The ground-state spin of Mn₁₅ as a 15-site fragment of the triangular lattice

All 15 sites are Mn²⁺ (s = 5/2). H = Σ J Sᵢ·Sⱼ over 21 bonds (model values, cm⁻¹):
J = 3 on the path 1–2–…–5, the path 8–9–…–13, 1–3, 3–5, 4–6, 5–7, 6–9, 6–10, 7–11, 7–12, 8–14, 9–14, 12–15, 13–15
Without diagonalizing, which total spin from 1/2 to 75/2 has the least energy E(S)? M is the total Sᶻ.

Bounds are rounded outwards (lower ones down, upper ones up). Differences and the percentage come from the printed bounds.

Lieb–Mattis fails on the loop 1–2–3–1, with its 3 antiferromagnetic bonds. A best collinear state turns 2, 4, 5, 8, 10, 12 down and frustrates 1–3, 4–5, 6–9, 7–11, 9–14, 13–15, for an energy −393.75 + 2×112.5 = −168.75 and |M| = 15/2. Others tie with it at |M| = 5/2. A matrix-product state certifies E(1/2) ≤ −272.13. Any sector with a lower bound above that is out.

Split H − 6M into solvable pieces, whose minima add up to a lower bound. S(A) sums the spins on the sites A, and a ⊗ b → c gives the sizes of two spins and of their sum. M′ is a piece's own M:
  3 S₄·S₆ − 6M′ is least at 5/2 ⊗ 5/2 → 1: 3×(−7.75) − 6×1 = −29.25; likewise S₅·S₇ and S₁₀·S₁₁
  1.5 S(1,2,3)² − 6M′ is least at spin 3/2: 1.5×3.75 − 6×(3/2) = −3.375; likewise S(8,9,14)² and S(12,13,15)²
  1.5 S(3,4,5)² is least at spin 1/2: 1.5×0.75 = 1.125; likewise S(6,9,10)² and S(7,11,12)²
The pieces' fields total 6 on every site. Subtract the squares' s(s+1) terms, 236.25. The sum is −3×29.25 − 3×3.375 + 3×1.125 − 236.25 = −330.75, so at M = S, E(S) ≥ −330.75 + 6S. That reaches −272.13 at S ≈ 9.77, and excludes S ≥ 21/2.

A moment bound minimizes ⟨H⟩ requiring only ⟨O†O⟩ ≥ 0 for spin polynomials O of a given degree (at degree 3, scalars and vectors on connected sites), and that S² acts as S(S+1) in the moments used. Optimality adds two facts about a sector's lowest state: ⟨[H, Sᵢ·Sⱼ×Sₖ]⟩ = 0, and ⟨[O, [H, O]]⟩ ≥ 0 for O = Σ c Sᵢ·Sⱼ. Certified bounds on E(S) (costs are for S = 1/2), with a dash where one wasn't run:
S | multiplets | degree 1 (15 moments, <0.1 s) ≥ | degree 2 (484, 0.6 s) ≥ | + optimality (484, 0.9 s) ≥ | + degree 3 (1263, 3 s) ≥ | trial ≤
1/2 | 6.1×10⁸ | −314.82 | −278.66 | −277.63 | −274.64 | −272.13
3/2 | 1.2×10⁹ | −314.07 | −277.91 | −276.89 | −273.86 | −270.61
5/2 | 1.7×10⁹ | −312.82 | −276.59 | −275.56 | −272.44 | −268.92
7/2 | 2.1×10⁹ | −311.07 | −274.68 | −273.62 | −270.40 | –
9/2 | 2.3×10⁹ | −308.82 | −272.17 | −271.05 | – | –
11/2 | 2.5×10⁹ | −306.07 | −269.05 | – | – | –
13/2 | 2.5×10⁹ | −302.82 | −265.32 | – | – | –
15/2 | 2.5×10⁹ | −299.07 | −260.98 | – | – | –
17/2 | 2.3×10⁹ | −294.82 | −256.01 | – | – | –
19/2 | 2.1×10⁹ | −290.07 | −250.42 | – | – | –
The spins not listed are already excluded.

Degree 1 removes none; degree 2 removes S = 11/2 to 19/2; optimality removes S = 9/2; degree 3 removes S = 7/2. E(1/2) is enclosed to 2.51 cm⁻¹ (0.92% of 272.13). The bounds don't decide among S = 1/2, 3/2 and 5/2. The trial energy for S = 3/2 is 1.52 cm⁻¹ above that for 1/2, and E(3/2) is enclosed to 3.25.

Uncertified, symmetrized ⟨Sᵢ·Sⱼ⟩ at S = 1/2 in the last relaxation (trial state in brackets), for one bond of each symmetry class: −5.30 (−5.75) on 1–2, −3.52 (−3.23) on 1–3, −3.40 (−3.41) on 3–4, −3.93 (−3.89) on 4–5, −7.43 (−7.31) on 4–6.